Bounds on the lowest ²Σu⁺ and ⁴Σu⁺ levels of three electrons on four charges 3/2 (line with spacings R, 2R and R, R = 1.5 bohr)

Three electrons move in the continuum around fixed point charges: X(1), X(2), X(3) and X(4) lie on a line in that order, with spacings R, 2R and R, where R = 1.5. In atomic units Ĥ = h₁ + h₂ + h₃ + 1/r₁₂ + 1/r₁₃ + 1/r₂₃, with h = −∇²/2 − (3/2)/r_X(1) − (3/2)/r_X(2) − (3/2)/r_X(3) − (3/2)/r_X(4). Energies omit the Coulomb energy among the centres, 2·(9/4)/1.5 + (9/4)/3 + 2·(9/4)/4.5 + (9/4)/6 = 5.125. The point group is D∞h, of whose rotations about the z axis only multiples of 45° are used to sort the states. In each of the sectors ²Σu⁺ (transforming like z) and ⁴Σu⁺, the levels are E₀ ≤ E₁ ≤ …, with each multiplet counted once. Enclose E₀.

Bounds are rounded outwards (lower ones and ρ down, upper ones up). Percentage gaps come from the printed numbers.

The simplest bound unites the centres. With the hydrogen-like g_A = −∇²/2 − 6/r_A, h = (1/4)g_X(1) + (1/4)g_X(2) + (1/4)g_X(3) + (1/4)g_X(4), so dropping the repulsion and filling each g's shells gives at least −40.5 for doublets (1s² 2s) and −27 for quartets (1s 2s 2p). The states of h below −0.91 are counted by the eigenvalues above 1 of its Birman–Schwinger kernel. Expanding that in 1540 Sturmians, with a bound on the rest, shows that eigenvalue number 24 is at most 0.986, so there are only 23: 5×σg + 4×σu + 3×πu + 2×πg + δg + δu. Gaussian orbitals |i⟩ approximate those, and πg + σg + πu more allow for correlation. Bounds on their residuals prove h ≥ Σ eᵢ|i⟩⟨i| − 0.91(1 − P), where P projects on all 28. These are the main ones used below, with their radius about the centre of charge, their mean inverse distance from each kind of centre (which shows where they sit) and their e:

orbital | √⟨r²⟩ | ⟨1/r_X(1)⟩ | ⟨1/r_X(2)⟩ | e
1σg | 2.22 | 0.60 | 0.83 | −3.0908
1σu | 2.34 | 0.64 | 0.82 | −3.0483
2σg | 2.61 | 0.70 | 0.58 | −2.3321
2σu | 2.78 | 0.73 | 0.67 | −2.1812
1πu | 2.5 | 0.34 | 0.46 | −1.7030
1πg | 2.9 | 0.38 | 0.43 | −1.5495
3σg | 2.8 | 0.35 | 0.55 | −1.5404
4σg | 3.1 | 0.37 | 0.42 | −1.2392
1δg | 3.4 | 0.26 | 0.32 | −1.1485

Without repulsion a configuration has its bare energy, the sum of its e. Bazley's projection restores part of the repulsion: by Cauchy–Schwarz, 1/r₁₂ is at least the operator that is (Q r₁₂ Q)⁻¹ on a set Q of orbital pairs and 0 elsewhere. One use of it is to split Ĥ into pairs, as half the sum of hᵢ + hⱼ + 2/rᵢⱼ. Each term is then above −5.645 (³Σu⁺) as a triplet and −5.646 (¹Σg⁺) as a singlet. That gives (3/4)(−5.645 − 5.646) ≥ −8.469 for doublets, which have on average 3/2 pairs of each kind, and (3/2)(−5.645) ≥ −8.468 for quartets, whose three pairs are all triplets. With the three projected repulsions kept together, a state with an electron outside P is only known to lie above the other two electrons' bound plus that electron's −0.91. That is a ceiling on the bounds, at −5.890 − 0.91 = −6.800 for doublets and −5.887 − 0.91 = −6.797 for quartets. With all pairs in Q, the sectors with the lowest bounds are:

sector | lowest configuration | bare | configurations | E₀ ≥
²Σu⁺ | (1σg)² 1σu | −3.0908 − 3.0908 − 3.0483 = −9.2299 | 477 | −7.960
²Σg⁺ | 1σg (1σu)² | −3.0908 − 3.0483 − 3.0483 = −9.1874 | 481 | −7.914
²Πu | (1σg)² 1πu | −3.0908 − 3.0908 − 1.7030 = −7.8846 | 692 | −6.879
²Πg | 1σg 1σu 1πu | −3.0908 − 3.0483 − 1.7030 = −7.8421 | 687 | −6.852
²Δg | (1σg)² 1δg | −3.0908 − 3.0908 − 1.1485 = −7.3301 | 449 | ceiling
⁴Σu⁺ | 1σg 1σu 2σg | −3.0908 − 3.0483 − 2.3321 = −8.4712 | 199 | −7.461
⁴Σg⁺ | 1σg 1σu 2σu | −3.0908 − 3.0483 − 2.1812 = −8.3203 | 183 | −7.304
⁴Πg | 1σg 1σu 1πu | −3.0908 − 3.0483 − 1.7030 = −7.8421 | 318 | −6.886
⁴Πu | 1σg 1σu 1πg | −3.0908 − 3.0483 − 1.5495 = −7.6886 | 312 | ceiling
⁴Δu | 1σg 1σu 1δg | −3.0908 − 3.0483 − 1.1485 = −7.2876 | 203 | ceiling

The next bare energies in ²Σu⁺ are 1σg 1σu 2σg at −8.4712, (1σg)² 2σu at −8.3628 and (1σu)² 2σu at −8.2778. The next bare energies in ⁴Σu⁺ are 1σg 1σu 3σg at −7.6795, 1σg 2σg 2σu at −7.6041 and 1σg 1σu 4σg at −7.3783. With Q limited to pairs of the lowest orbitals (35 s in all), the ceiling and the first two levels' bounds are:

orbitals | ²Σu⁺ ceiling | E₀ ≥ | E₁ ≥ | ⁴Σu⁺ ceiling | E₀ ≥ | E₁ ≥
2 | −6.811 | −8.231 | −8.082 | −6.809 | −8.231 | −7.605
3 | −6.802 | −8.073 | −8.018 | −6.801 | −7.582 | −7.431
4 | −6.801 | −8.001 | −7.429 | −6.798 | −7.482 | −7.429
8 | −6.800 | −7.995 | −7.428 | −6.798 | −7.482 | −7.428
11 | −6.800 | −7.978 | −7.372 | −6.797 | −7.467 | −6.957
23 | −6.800 | −7.972 | −7.365 | −6.797 | −7.462 | ceiling
25 | −6.800 | −7.969 | −7.365 | −6.797 | −7.462 | ceiling
28 | −6.800 | −7.960 | −7.362 | −6.797 | −7.461 | ceiling

For a normalized ψ of K symmetrized correlated Gaussians, λ = ⟨Ĥ⟩ is an upper bound and r = (Ĥ − λ)ψ is the residual. If λ < ρ ≤ E₁, then (Ĥ − E₀)(Ĥ − ρ) ≥ 0, which gives Temple's E₀ ≥ λ − ‖r‖²/(ρ − λ). Even with half its kinetic energy, h is certified to stay above −5.1. So with T the electrons' kinetic energy and any s > 0, Ĥ + c ≥ (T + s)/2 for c = 15.3 + s/2. Dividing the product by Ĥ + c discounts the residual's short wavelengths, and gives the weighted bound E₀ ≥ λ − μ(ρ + c)/(ρ − λ) for a certified μ ≥ 2⟨r|(T + s)⁻¹|r⟩. Both norms are rounded up far enough to cover the rounding of λ.

²Σu⁺ has ρ = −7.362, s = 5 and c = 17.8:

K | λ | ‖r‖² | μ | Temple's bound | weighted bound | seconds
2 | −7.481 | 5.04 | 0.427 | −49.9 | −44.935 | 0.2
4 | −7.662 | 4.80 | 0.247 | −23.7 | −16.256 | 0.5
8 | −7.797 | 4.13 | 0.137 | −17.30 | −11.085 | 1.0
16 | −7.857 | 3.25 | 0.0609 | −14.43 | −9.142 | 2.7
32 | −7.883 | 1.94 | 0.0206 | −11.61 | −8.296 | 7.1
64 | −7.892 | 1.25 | 0.00728 | −10.26 | −8.036 | 26
128 | −7.8958 | 0.671 | 0.00181 | −9.16 | −7.9312 | 98

In the last row ρ − λ = 0.5338, so the weighted bound subtracts 0.00181·10.438/0.5338 ≤ 0.0354.

⁴Σu⁺ has ρ = −6.797, s = 5 and c = 17.8:

K | λ | ‖r‖² | μ | Temple's bound | weighted bound | seconds
2 | −7.051 | 4.40 | 0.322 | −24.4 | −21.000 | 0.2
4 | −7.242 | 4.58 | 0.214 | −17.6 | −12.534 | 0.5
8 | −7.348 | 3.94 | 0.116 | −14.50 | −9.665 | 1.1
16 | −7.399 | 2.78 | 0.0479 | −12.02 | −8.275 | 2.4
32 | −7.421 | 1.85 | 0.0168 | −10.39 | −7.718 | 7.2
64 | −7.4292 | 1.04 | 0.00447 | −9.08 | −7.5070 | 24
128 | −7.4310 | 0.513 | 0.000969 | −8.241 | −7.4479 | 97

In the last row ρ − λ = 0.6340, so the weighted bound subtracts 0.000969·11.003/0.6340 ≤ 0.0169.

Here are the lower bounds together. In brackets is each one's gap to the best upper bound, relative to the ionization energy (the ion's ground energy, from a separate trial function, less this level's upper bound: −5.886 + 7.895 = 2.009 for ²Σu⁺) and the mean electron repulsion (1.003 for ⁴Σu⁺).

method | ²Σu⁺ | ⁴Σu⁺
united centres | −40.5 (1623%) | −27 (1951%)
bare | −9.2299 (66%) | −8.4712 (104%)
pairs | −8.469 (29%) | −8.468 (103%)
Bazley, 28 orbitals | −7.960 (3.2%) | −7.461 (3.0%)
Temple | −9.16 (63%) | −8.241 (81%)
weighted | −7.9312 (1.8%) | −7.4479 (1.7%)
E₀ ∈ | [−7.9312, −7.8958] | [−7.4479, −7.4310]

⁴Σu⁺ − ²Σu⁺ is in [0.4479, 0.5002], and the first row whose bound on ⁴Σu⁺ proves that order is "Bazley, 28 orbitals". Adding 5.125 for the centres puts ²Σu⁺ above −2.807, at least 0.568 above separated centres with one 1s electron on a charge 3/2, one 1s electron on another charge 3/2 and one 1s electron on another charge 3/2 (−9/8 − 9/8 − 9/8 = −3.375). Adding 5.125 for the centres puts ⁴Σu⁺ above −2.323, at least 1.052 above separated centres with one 1s electron on a charge 3/2, one 1s electron on another charge 3/2 and one 1s electron on another charge 3/2. With only ²Σg⁺ ≥ −7.914 from Bazley's projection, this does not prove ²Σu⁺ to be the lowest doublet. The lowest quartet is ⁴Σu⁺, as the same methods give ⁴Σg⁺ ≥ −7.304, ⁴Πg ≥ −6.886 and at least −6.797 in every other sector. The last trial functions have these means, which are not bounds (Σ runs over the electrons or their pairs, and equivalent centres are averaged):

state | kinetic energy | r₁₂ | Σ1/rᵢⱼ | Σ1/r_X(1) | Σ1/r_X(2)
²Σu⁺ | 3.354 | 3.52 | 1.221 | 1.919 | 2.238
⁴Σu⁺ | 3.784 | 3.73 | 1.003 | 1.973 | 2.100